Finite-size gap criteria for a 4-state chain with a matrix-product ground state

On an infinite chain with the states |0⟩, |1⟩, |2⟩, |3⟩, Ω has amplitudes ⋯A(s₁)A(s₂)⋯, where
A(0) = [[0,0], [2,1]]
A(1) = [[1,−1], [2,−1]]
A(2) = [[0,1], [2,0]]
A(3) = [[1,1], [0,0]]
In H = Σhᵢ, each h projects 2 adjacent sites on the kernel of their density matrix in Ω. Bound the bulk gap Δ.

All bounds are rounded outwards (lower ones down, upper ones up). The percentage width comes from the printed bounds, as does the percentage after “at least”, which is rounded down.

The entries of A(s₁)A(s₂) give the 2-site states that occur in Ω:
(1,1): −2|10⟩ − |11⟩ − 2|12⟩ + |13⟩ + 2|20⟩ + 2|21⟩ + 2|22⟩ + 2|30⟩ + 3|31⟩ + 2|32⟩ + |33⟩
(1,2): −|10⟩ + |12⟩ + |13⟩ + |20⟩ − |21⟩ + |30⟩ − 2|31⟩ + |32⟩ + |33⟩
(2,1): 2|00⟩ + 4|01⟩ + 2|02⟩ + 2|03⟩ − 2|10⟩ − 2|12⟩ + 2|13⟩ + 2|21⟩ + 2|23⟩
(2,2): |00⟩ − 3|01⟩ + 2|02⟩ + 2|03⟩ − |10⟩ − |11⟩ + 2|12⟩ + 2|13⟩ − 2|21⟩ + 2|22⟩ + 2|23⟩
They span 4 of 16 dimensions. Products of length 1 span all 2×2 matrices and 2 sites have exactly 4 zero-energy states. So on any longer stretch those differ only by their end indices, and Ω is the infinite chain's only one. The range of h is the orthogonal complement, spanned by these vectors:
|02⟩ − |03⟩
|02⟩ − |23⟩
|12⟩ + |21⟩
|20⟩ − |30⟩
|20⟩ − |32⟩
|00⟩ + |10⟩ + |20⟩
|03⟩ − |13⟩ + |33⟩
|00⟩ − |02⟩ − |11⟩ − |20⟩ + |33⟩
|01⟩ − |11⟩ + |12⟩ − |13⟩ + |22⟩
|10⟩ − |11⟩ − |12⟩ + |22⟩ − |31⟩
|00⟩ − |02⟩ + |11⟩ − |20⟩ + |22⟩ + |33⟩
|00⟩ − |01⟩ − 2|10⟩ − |12⟩ − 2|13⟩ − |31⟩ − |33⟩

H² is H plus anticommutators, and only those of overlapping terms can be negative. Projectors obey {h₁,h₂} ≥ −c(h₁ + h₂), where c² is the largest eigenvalue x < 1 of h₁h₂. Its distinct blocks with such an x above 0:
On the 64 states connected to |000⟩ h₁ and h₂ have ranks 48 and 48; x = 0.188
So c ≤ 0.434: H² ≥ (1 − 2c)H gives Δ ≥ 0.132.

Finite-size criteria. Let εₘ be the least nonzero level of m consecutive terms. Here ε₄ ≥ 0.3356, so for weights wⱼ the translates of (Σwⱼhⱼ)² sum to at least ε₄(Σwⱼ)²H/4, by Cauchy–Schwarz. That sum counts the products of terms n apart with weight qₙ = Σwⱼwⱼ₊ₙ. Compared with q₁H², it lacks only products of commuting terms, which are ≥ 0, and h² = h bounds its excess.
Knabe's flat weights: w = (1, 1, 1, 1), q = (4, 3, 2, 1), so 3H² + H ≥ (4²/4)·0.3356H, and Δ ≥ 0.114.
Gosset and Mozgunov's j(m + 1 − j): w = (2, 3, 3, 2), q = (26, 21, 12, 4), so 21H² + 5H ≥ (10²/4)·0.3356H, and Δ ≥ 0.161.

The transfer map E(X) = ΣA(s)XA(s)ᵀ is [[2,0,0,3], [2,−1,0,1], [2,0,−1,1], [12,0,0,2]] on X₁₁,X₁₂,X₂₁,X₂₂. From (x + 4)(x + 1)²(x − 8) = 0 its top eigenvalue is λ = 8, with left eigenvector L = diag(2, 1) and right R = [[9,4], [4,18]]. The next in modulus is −4, so the correlation length is 1.44.

One site has density matrix [[35,9,22,0], [9,38,0,−9], [22,0,36,22], [0,−9,22,35]]/144. A single mode Σₓe^(ikx)(Oₓ − ⟨O⟩)Ω is orthogonal to Ω, so Δ is at most its energy f/S, where f and S are the Fourier sums over all x of ⟨O₀†HOₓ⟩ and of the connected Cₓ = ⟨O₀†Oₓ⟩. Cₓ and S come from unrounded values. The 9 best distinct bounds from the |s⟩⟨t|, with k the best multiple of π/2 or π/3 for each O:
O | ⟨O⟩ | C₀, C₁, C₂ | f | k | S | Δ ≤
|0⟩⟨0| | 35/144 | 0.184, −0.0287, 0.00928 | 0.2346 + 0.008833 cos k | π | 635/2304 | 0.820
|0⟩⟨1| | 1/16 | 599/2304, −19/2304, 25/4608 | 0.419 − 0.0105 cos k | π | 0.299 | 1.44
|0⟩⟨2| | 11/72 | 0.227, −121/5184, 0.0101 | 0.335 − 0.00858 cos k | π | 0.313 | 1.10
|0⟩⟨3| | 0 | 35/144, 0, 0 | 0.3494 + 0.03085 cos k | π | 35/144 | 1.32
|1⟩⟨0| | 1/16 | 551/2304, −19/2304, 25/4608 | 0.336 + 0.0121 cos k | π | 0.278 | 1.17
|1⟩⟨1| | 19/72 | 0.194, −35/648, 35/5184 | 0.235 − 0.0747 cos k | π | 61/192 | 0.975
|1⟩⟨2| | 0 | 1/4, −19/288, 61/2304 | 0.302 − 0.0454 cos k | π | 61/126 | 0.718
|2⟩⟨0| | 11/72 | 0.220, −121/5184, 0.0101 | 0.350 − 0.0212 cos k | π | 137/448 | 1.22
|2⟩⟨1| | 0 | 19/72, −19/288, 61/2304 | 0.3796 − 0.06144 cos k | π | 251/504 | 0.886
Optimizing a plane wave of one tensor B that replaces the A's on 1, 2, 3, 4 sites (12, 48, 192, 768 parameters, 3 s) gives Δ ≤ 0.1901, 0.18959, 0.18959, 0.18959 at k = π.

The lower bounds from each length follow. A semidefinite program also finds a γ for which H² − γH splits into positive m-term pieces and positive distant products, so Δ ≥ γ.
m | largest matrix | εₘ ≥ | Knabe | Gosset–Mozgunov | unknowns in the program | γ | seconds
2 | 64 | 0.5660 | 0.132 | 0.132 | 78 | 0.168 | 0.05
3 | 256 | 0.4127 | 0.119 | 0.156 | 1830 | 0.18893 | 4
4 | 1024 | 0.3356 | 0.114 | 0.161 | – | not run | 1

So 0.18893 ≤ Δ ≤ 0.18959, a width of 0.35% of the upper bound. The level ε₄ exceeds Δ by at least 77%.

Multiplying A(1) by t and rebuilding h gives these brackets, from γ on 3 terms and B on 3 sites:
t | correlation length | Δ
1/3 | 1.73 | 0.113 to 0.117
1/2 | 1.60 | 0.148 to 0.149
1 | 1.44 | 0.188 to 0.190
2 | 1.66 | 0.141 to 0.153
3 | 2.21 | 0.0780 to 0.0877